5 + 8 unequal charges on the sphere S² with the Gaussian core exp(−3r²)

13 classical particles lie on the unit sphere in ℝ³: 5 of kind A with charge q = 1 and 8 of kind B with charge q = 3. A pair at chord distance r has the energy qq′ times exp(−3r²). Enclose the lowest total energy E₀.

Bounds are rounded outwards (lower ones down, upper ones up). Unless stated otherwise, gaps come from the printed bounds, and shares of the gap are rounded so that they add up.

With t = x·y = 1 − r²/2, two unit charges have f(t) = exp(6t − 6). The zonal polynomials of S² are P₁ = t, P₂ = (3t² − 1)/2, P₃ = (5t³ − 3t)/2, P₄ = (35t⁴ − 30t² + 3)/8, … By the addition theorem, Σ_ij z_i z_j P_k(t_ij) ≥ 0 for any weights z.

First take z = q. Then any h = Σ c_k P_k ≤ f with c₁, c₂, … ≥ 0 gives E₀ ≥ [841c₀ − 77h(1)]/2, as Σq = 29 and Σq² = 77. That is the Delsarte–Yudin problem for M = 841/77 ≈ 10.922 equal particles. If their low multipoles vanished, a particle's partners would have Σ t^j = M⟨t^j⟩ − 1, with the uniform average ⟨t^j⟩, that is −1, 2.6407, −1, 1.1844, −1, … The best h of degree m touches f at the nodes t of their Gauss or Radau rule, with weights w, and proves 38.5 Σ w f. The table uses the unrounded t and w.
m | t (w) | f(t) | lower bound
1 | −0.101 (9.92) | 0.001354 | 0.51
2 | −1 (2.39), 0.184 (7.54) | 6.144×10⁻⁶, 0.007472 | 2.16
3 | −0.652 (4.53), 0.363 (5.39) | 4.949×10⁻⁵, 0.02193 | 4.55
4 | −1 (0.8), −0.493 (4.34), 0.406 (4.78) | 6.144×10⁻⁶, 0.0001286, 0.02825 | 5.22

A single h touches f at the same t for all pairs, whatever their charges. Instead give pairs of the kinds a and b their own h_ab = c_ab + Σ G_k[a, b] P_k ≤ f. If the matrices G_k are positive semidefinite, each multipole term T_k = ½ Σ_ij q_i q_j G_k[a_i, a_j] P_k(t_ij) is nonnegative, and E is a constant plus Σ_pairs qq′(f − h_ab) + Σ T_k. A certificate of degree 4, checked in interval arithmetic, is
h_AA = 0.058535 + 0.17416 P₁ + 0.18609 P₂ + 0.14638 P₃ + 0.07592 P₄
h_AB = 0.048886 + 0.12222 P₁ + 0.12481 P₂ + 0.08192 P₃ + 0.03045 P₄
h_BB = 0.036406 + 0.08578 P₁ + 0.08372 P₂ + 0.04666 P₃ + 0.01232 P₄
The G_k pass an exact positivity test, with determinants 1.7×10⁻⁶, 1.9×10⁻⁶, 0.00012, 8.1×10⁻⁶. The constant is qq′c_ab for each pair, less ½q² Σ_k G_k[a, a] for each particle:
E₀ ≥ 10 × 0.058535 + 120 × 0.048886 + 252 × 0.036406 − 2.5 × 0.58255 − 36 × 0.22848 = 5.944327.

Semidefinite programs give the best certificates. The middle columns are the dual optimum's nearest shell with at least 0.05 partners, as t (partners), and are uncertified.
degree | A around A | A around B | B around B | lower bound | seconds
1 | 0.001 (4) | −0.061 (5) | −0.122 (7) | 0.53 | 0.05
2 | 0.332 (3.75) | 0.242 (3.54) | 0.153 (5.46) | 2.28 | 0.07
4 | 0.676 (3.29) | 0.49 (1.56) | 0.358 (3.92) | 5.946 | 0.1
5 | 0.747 (1.76) | 0.494 (2.01) | 0.357 (3.64) | 6.091 | 0.1
6 | 0.714 (2.45) | 0.506 (1.57) | 0.363 (3.83) | 6.128 | 0.2
10 | 0.725 (2.49) | 0.501 (1.37) | 0.372 (3.88) | 6.177 | 0.4
18 | 0.724 (2.51) | 0.501 (1.37) | 0.373 (3.88) | 6.179 | 0.6

The best of 800 numerical descents (point group Cs) has its nearest pairs in these ranges (up to four in a row).
pairs | t (partners) | energy of all such pairs
A around A | 0.79 to 0.75 (1.2), 0.65 (1.2), 0.29 (0.8), 0.21 (0.4) | 1.143
A around B | 0.56 to 0.54 (0.88), 0.45 to 0.4 (0.63), −0.07 to −0.13 (0.63), −0.25 to −0.3 (0.75) | 1.923
B around B | 0.42 to 0.31 (3.75), −0.33 to −0.37 (0.5), −0.54 to −0.64 (2.25), −0.94 (0.5) | 3.256
So 6.179 ≤ E₀ ≤ 6.322. Relative to the upper bound, the gap is 17% with a single h of degree 4, and with matrices 92% at degree 1, 64% at 2, 5.9% at 4, 3.7% at 5, 3.1% at 6, 2.3% at 10 and 2.3% at 18.

From unrounded values, the last gap comes from f − h on AB pairs (18%), f − h on BB pairs (17%), T₅ (16%), T₆ (11%) and other terms, each no larger (38% in all). In the degree-18 certificate, the top eigenvectors of G₁, G₂, …, times the charges, weight a B 2, 1.86, 1.59, 1.13, 0.38, −0.42, −2.15 times as much as an A, against the charge ratio 3.